Ground-state bootstrap of coupled anharmonic modes

On the whole of ℝ², with ħ = 1, H = ½(p_x² + p_y²) + V and
  V = 0.5x⁴ + y² + y⁴ − 0.1xy².
Bound the ground energy E₀ on both sides.

Bounds, including derived ones, are rounded outwards (lower ones down, upper ones up). Widths, growth factors and percentages come from the printed numbers, and keep two significant digits.

The ground state is invariant under y → −y. The partial derivatives of V are
  V_x = 2x³ − 0.1y²
  V_y = 4y³ − 0.2xy + 2y
Stationarity, ⟨[H, O]⟩ = 0, gives
  O = xp_x: ⟨p_x²⟩ = 2⟨x⁴⟩ − 0.1⟨xy²⟩
  O = yp_y: ⟨p_y²⟩ = 4⟨y⁴⟩ − 0.2⟨xy²⟩ + 2⟨y²⟩
  O = p_x: 2⟨x³⟩ − 0.1⟨y²⟩ = 0
So E₀ = ⟨ε⟩, with ε = 1.5x⁴ + 3y⁴ − 0.25xy² + 2y².

Every state has ⟨O†O⟩ ≥ 0, and the ground state also has ⟨O†[H, O]⟩ ≥ 0, as O cannot lower its energy. For O = ∂_x + W, with a polynomial W, these are ⟨P⟩ ≥ 0 and ⟨N⟩ ≥ 0, where
  P = xV_x + W² − W_x, N = ½V_xx − 2WV_x + 0.5|∇W|², and likewise in the other variables.

From below:
  O = ∂_x + x − 0.1y²: P₁ = 2x⁴ + 0.01y⁴ − 0.3xy² + x² − 1
  O = ∂_y + 1.8y: P₂ = 4y⁴ − 0.2xy² + 5.24y² − 1.8
  ε − 0.5P₁ − 0.5P₂ = 0.5x⁴ + 0.995y⁴ − 0.5x² − 0.62y² + 1.4
This equals 1.17 + vᵀGv, where the positive pivots of G's Gaussian elimination show that it is a sum of squares:
  v = (y², x², 1), G = [0.995, 0, −0.31; 0, 0.5, −0.25; −0.31, −0.25, 0.23], pivots ≈ 1.0, 0.50, 0.0084
Hence E₀ ≥ 1.17.

From above:
  O = ∂_x + 2.1x: N₃ = −8.4x⁴ + 0.42xy² + 3x² + 2.205
  O = ∂_y + 2.5y: N₄ = −20y⁴ + xy² − 4y² − 0.1x + 4.125
  −ε − 0.24N₃ − 0.23N₄ = 0.516x⁴ + 1.6y⁴ − 0.0808xy² − 0.72x² − 1.08y² + 0.023x − 1.47795
This equals −1.93 + vᵀGv:
  v = (y², x², x, 1), G = [1.6, 0, −0.0404, −0.54; 0, 0.516, 0, −0.363; −0.0404, 0, 0.006, 0.0115; −0.54, −0.363, 0.0115, 0.45205], pivots ≈ 1.6, 0.52, 0.0050, 0.014
Hence E₀ ≤ 1.93.

Give weight 1 to x and y and weight 2 to each momentum. Both conditions, for all O up to a total weight, and stationarity, for products of two such O, form a semidefinite program in the moments. Its least and greatest ⟨H⟩ bound E₀, and its duals are checked exactly. The width between the bounds is relative to the zero-point energy, E₀ − min V ≈ 1.46.

constraints | free moments | lower | upper | width | seconds
⟨V⟩ with position moments only | 8 | −0.0001 | none | — | 0.02
weight 2, without ⟨O†[H, O]⟩ ≥ 0 | 7 | 1.17 | none | — | 0.03
weight 2 (8 operators) | 10 | 1.17 | 1.92 | 0.51 | 0.03
weight 3 (16 operators) | 20 | 1.4540 | 1.484 | 0.021 | 0.06
weight 4 (30 operators) | 30 | 1.4562280 | 1.45666 | 3.0×10⁻⁴ | 0.1
weight 5 (50 operators) | 48 | 1.45623709 | 1.45623762 | 3.6×10⁻⁷ | 0.5
weight 6 (80 operators) | 65 | 1.45623710 | 1.45623711 | 6.8×10⁻⁹ | 2

Trial states give E₀ ≤ 1.456296 (Hartree product) and E₀ ≤ 1.45623711 (44 oscillator states a variable). The bootstrap's upper bound passes the first at weight 5.

With constraints left out at weight 4, each bound's distance from the opposite end of the best interval, [1.45623710, 1.45623711], grows by the factor in brackets:

restriction | lower | upper
no O above weight 2 mixes variables | 1.4562271 (×1.1) | 1.45673 (×1.2)
⟨O†O⟩ only without momenta | 1.21 (×27000) | 1.523 (×160)
⟨O†[H, O]⟩ ≥ 0 only to weight 3, stationarity kept | 1.4540 (×250) | 1.484 (×66)
⟨O†O⟩ only to weight 3 | 1.4540 (×250) | 1.4646 (×20)
no O of weight 4 acts on y | 1.45560 (×70) | 1.4657 (×22)

The same constraints bound other means. The further columns are uncertified.

mean of | certified at weight 4 | a loose optimum at weight 2, without ⟨O†[H, O]⟩ ≥ 0 | Hartree product state
x | [0.01205, 0.01264] | 0.0094 | 0.012
x² | [0.3611, 0.3623] | 0.50 | 0.36
y² | [0.23365, 0.23383] | 0.28 | 0.23
x²y² | [0.08436, 0.08485] | 0.14 | 0.085
x⁴ | [0.35368, 0.35392] | 0.25 | 0.35
p_x² | [0.70697, 0.70743] | 0.50 | 0.71

O = y + 0.02xy − 0.07y³ has zero mean, ⟨O[H, O]⟩ ≤ 0.4547 and ⟨O²⟩ ≥ 0.2131, so E₁ − E₀ ≤ 2.134 (diagonalization gives 1.370). The variance of x is at least 0.36, so the dipole sum rule makes its polarizability at least 4 × 0.36² ≥ 0.518. A Gaussian with variances 0.35 and 0.23, centred at (0.01, 0), gives E₀ ≤ 1.4730, above the best upper bound by 1.1% of the zero-point energy.